The vertical singlet–triplet gap of BeB⁺, by partitioning

BeB⁺ has a bond of 2.21 Å, with z pointing from Be to B. Ĥ is the Coulomb Hamiltonian of 4 electrons in all 16 6-31G orbitals outside a frozen core of 4 electrons, where Hartree–Fock (RHF) fills 3σ² 4σ². Its rounded integrals define a finite-basis problem, not the continuum one. Energies are in mEh, with totals counted from E(RHF) = −38.846 Eh. The Fock levels are 3σ −801 (75% on B), 4σ −539 (54% on B), 5σ −228 (71% on Be), 1π −201 (54% on B), 2π −99 (54% on Be), 6σ 8, 7σ 211, 3π 217, 8σ 227, 9σ 410, 4π 415 and 10σ 607. Percentages are uncertified weights of orbitals on atoms and, below, of vectors in excitations i → a of the RHF determinant (only the largest are listed).

Bound G = E(triplet) − E(singlet) between the lowest states of each spin in these orbitals (labels in C₂v), from growing sets of perturbatively selected configurations. Bounds are rounded outwards. Widths are taken from the printed bounds; other table entries, intermediate steps and diagnostics use unrounded values.

As an exception, the bounds on G come from the printed bounds on the two energies. The Ritz bound U is rounded up.

Each set starts from the heaviest configuration in its spin's lowest state, as found by an untimed diagonalization. The kept configurations give a Ritz bound U, with residual r. Replacing Ĥ's block among the others by anything smaller gives a lower bound, as a small Schur complement. Two choices are a flat floor q, and a scaled diagonal U + κ(D − U), with D each configuration's mean energy. The best q and κ are found from that whole block, and proved by Cholesky factorizations. For small r, the scaled bound is usually about U − e₂/κ, where e₂ = Σr²/(D − U) is the second-order correction.

The singlet (1568 ¹A₁ states) starts from RHF's occupations. Its largest second-order terms are 22.4 (4σ² → 5σ²), 11.2 (3σ 4σ → 1π 2π) and 8.11 (3σ² → 1π²). With a residual norm of 262.85 and q = 38, the flat bound is 19.00 − √(19.00² + 262.85²) ≈ −244.6.
kept | ms | U | ‖r‖ | q | flat bound | e₂ | κ | scaled bound | state that limits κ
1 | 1600 | 0 | 263 | 38 | −244.6 | 98.1 | 0.12 | −214.5 | 53% 4σ → 5σ
6 | 1600 | −31.7 | 238 | 73 | −227.1 | 59.9 | 0.28 | −171.4 | 65% 4σ → 5σ
27 | 1600 | −67.0 | 188 | 252 | −160.8 | 28.0 | 0.48 | −124.7 | 37% 3σ 4σ → 1π²
100 | 1400 | −90.2 | 106 | 383 | −116.7 | 7.31 | 0.56 | −104.5 | 27% 3σ 4σ² → 5σ 1π²
283 | 1700 | −96.9 | 53.6 | 528 | −102.0 | 1.55 | 0.63 | −99.6 | 10% 3σ² 4σ² → 5σ 1π 7σ 3π
706 | 3500 | −98.44 | 20.9 | 794 | −98.97 | 0.196 | 0.66 | −98.76 | 17% 3σ² 4σ² → 5σ 1π 7σ 3π
With 283 kept, the scaled bound is 0.95 under the uncertified −98.651, and the flat one 3.3. Plain U − e₂ is no bound: with 1 kept it gives −98.1, above that −98.651.

The triplet (1892 ³A₁ states) starts from 4σ → 5σ, at U = ε(5σ) − ε(4σ) − J = −227.8 + 539.1 − 288.6 < 22.8, with J their Coulomb integral. Its largest second-order terms are 7.79 (3σ² 4σ → 5σ 1π²), 5.52 (4σ² → 5σ 6σ) and 5.50 (3σ 4σ² → 5σ 1π 2π). With a residual norm of 238.74 and q = 120, the flat bound is 71.39 − √(48.61² + 238.74²) ≈ −172.3.
kept | ms | U | ‖r‖ | q | flat bound | e₂ | κ | scaled bound | state that limits κ
1 | 3200 | 22.8 | 239 | 120 | −172.3 | 72.0 | 0.29 | −121.1 | 55% 4σ² → 1π 2π
7 | 3300 | −0.2 | 216 | 120 | −169.2 | 46.3 | 0.33 | −107.3 | 51% 4σ² → 1π 2π
29 | 3100 | −22.3 | 179 | 124 | −158.6 | 25.8 | 0.38 | −89.5 | 47% 4σ² → 1π 2π
112 | 3300 | −43.2 | 91.2 | 269 | −71.0 | 5.73 | 0.55 | −54.1 | 19% 3σ 4σ → 1π 3π
332 | 3200 | −48.7 | 40.8 | 516 | −52.2 | 0.929 | 0.63 | −50.4 | 11% 3σ² 4σ² → 1π³ 2π
851 | 5700 | −49.693 | 11.2 | 690 | −49.875 | 0.0596 | 0.66 | −49.789 | 12% 3σ² 4σ² → 5σ 1π 7σ 3π
With 332 kept, the scaled bound is 0.64 under the uncertified −49.757, and the flat one 2.4. Plain U − e₂ is no bound: with 1 kept it gives −49.2, above that −49.757. Ignoring the signs outside the kept 332, as Gershgorin's discs do, would cut κ from 0.63 to −0.18.

Factorizations show that no other symmetry of either spin in this space falls below its bound. Row by row, with the better lower bound, G lies in [−121.1, 237.3], [−75.6, 171.2], [−22.5, 102.4], [36.1, 61.3], [46.5, 50.9] and [48.651, 49.067]. The last is [1.323, 1.336] eV, with a width of 0.85% of the uncertified |G| = 48.89 mEh. In this space the singlet is lower, as row 4 is the first to show.

Varying Be–B, with new orbitals and about 45% kept:
Be–B | singlet | energy | triplet | energy | G
1.90 Å | ¹A₁, 77% RHF's occupations | [−84.87, −84.55] | ³B₁, 84% 4σ → 1π | [−53.16, −52.88] | [31.39, 31.99]
2.21 Å | ¹A₁, 80% RHF's occupations | [−98.76, −98.44] | ³A₁, 90% 4σ → 5σ | [−49.789, −49.693] | [48.651, 49.067]
2.60 Å | ¹A₁, 82% RHF's occupations | [−95.59, −95.33] | ³A₁, 89% 4σ → 5σ | [−41.609, −41.530] | [53.721, 54.060]
3.00 Å | ¹A₁, 83% RHF's occupations | [−86.69, −86.48] | ³A₁, 88% 4σ → 5σ | [−31.486, −31.418] | [54.994, 55.272]
3.50 Å | ¹A₁, 83% RHF's occupations | [−75.81, −75.63] | ³A₁, 84% 4σ → 5σ | [−20.138, −20.098] | [55.492, 55.712]

So G rises at each step from 1.90 Å to 3.50 Å.